The mixture A₂B₂ in a three-dimensional trap, with Gaussian forces

Two bosons A of mass 1 and two bosons B of mass 2 move in ℝ³, each with p²/2m + ½mx² (ħ = ω = 1). A pair at distance r has V = 0.5 exp(−r²) for AA, V = −0.5 exp(−r²) for AB and V = −0.5 exp(−r²) for BB. E is the ground-state energy.

Bounds, including those on the pairs' levels, are rounded outwards (lower ones down, upper ones up). The gap and percentages come from the printed numbers.

The total mass is 2 + 4 = 6. Post's identity makes H − 3/2 a sum of pair terms ½wp² + ½kr² + V, with k = mm′/6 and w = (m + m′)²/(6mm′). Bazley's projection certifies their levels.
pair | number | k | w | √(wk) | first order | level ≥
AA | 1 | 1/6 | 2/3 | 0.3333 | 0.5000 + 0.0962 | 0.5839
AB | 4 | 1/3 | 3/4 | 0.5000 | 0.7500 − 0.1265 | 0.6118
BB | 1 | 2/3 | 2/3 | 0.66667 | 1.0000 − 0.1768 | 0.8127
So E ≥ 1.5 + 0.5839 + 4 × 0.6118 + 0.8127 = 5.3438.

The internal kinetic energy of A₂ and B₂ can be reshared, since any normalized mix of pᵢ − P/N, pⱼ − P′/N′ and two species' relative momentum is conjugate to r, with P and P′ their total momenta. A share s from N bosons of total mass M gives like pairs w = 4s/M, and n unlike pairs √w = Σ√(s(N − 1)²/Mn) + √((M + M′)²/6MM′n). A gives 0.19 (was 1/3) to AA and 0.81 (was 2/3) to AB; B gives 0.34 (was 1/3) to AB and 0.66 (was 2/3) to BB (0.25 s to optimize).
pair | w, rounded down | √(wk) | first order | level ≥
AA | 0.19 × 2 ≥ 0.38000 | 0.25166 | 0.3775 + 0.1257 | 0.4824
AB | [√(0.81 × 1/8) + √(0.34 × 1/16) + √(3/16)]² ≥ 0.80458 | 0.51787 | 0.7768 − 0.1225 | 0.6432
BB | 0.66 × 1 ≥ 0.66000 | 0.6633 | 0.9950 − 0.1774 | 0.8070
Now E ≥ 1.5 + 0.4824 + 4 × 0.6432 + 0.8070 = 5.3622.

From above take exp(−½Σar²), with a = 0.14 for AA, 0.39 for AB and 0.76 for BB. A pair has ⟨r²⟩ = (3/2)R and ⟨exp(−r²)⟩ = (1 + R)^(−3/2), where R is its resistance in a network of conductances a. Modes within A have stiffness 2 × 0.14 + 2 × 0.39 = 1.06 and within B have stiffness 2 × 0.39 + 2 × 0.76 = 2.3. Energies are rounded up.
pair | R | (3/4)a(1/m + 1/m′) | (3/4)kR | ⟨V⟩ | all such pairs
AA | 2/1.06 ≈ 1.8868 | 0.21000 | 0.23585 | 0.10195 | 0.54780
AB | (1/2)/1.06 + (1/2)/2.3 + 1/1.560 ≈ 1.3301 | 0.43875 | 0.33253 | −0.14057 | 2.52284
BB | 2/2.3 ≈ 0.86957 | 0.57000 | 0.43479 | −0.19559 | 0.80920
With the centre of mass, E ≤ 5.3799.

So 5.3622 ≤ E ≤ 5.3799. The gap 0.0177 is 2.1% of the trial state's Σ|⟨V⟩| = 0.860, and resharing closed 51% of Post's. Gaussians of the unrounded widths overshoot the reshared levels by totals of 0.0064 for AA, 0.0097 for AB and 0.0015 for BB, leaving 0.0001 for the trial state's extra kinetic energy and rounding. Attraction wins, as E is below the free 6.

Changing only AB gives:
V for AB | A's share to AB | Post | reshared | upper
0.5 exp(−r²) | 0.67 | 6.358 | 6.370 | 6.389
−0.25 exp(−r²) | 0.78 | 5.631 | 5.642 | 5.653
−exp(−r²) | 0.87 | 4.695 | 4.747 | 4.789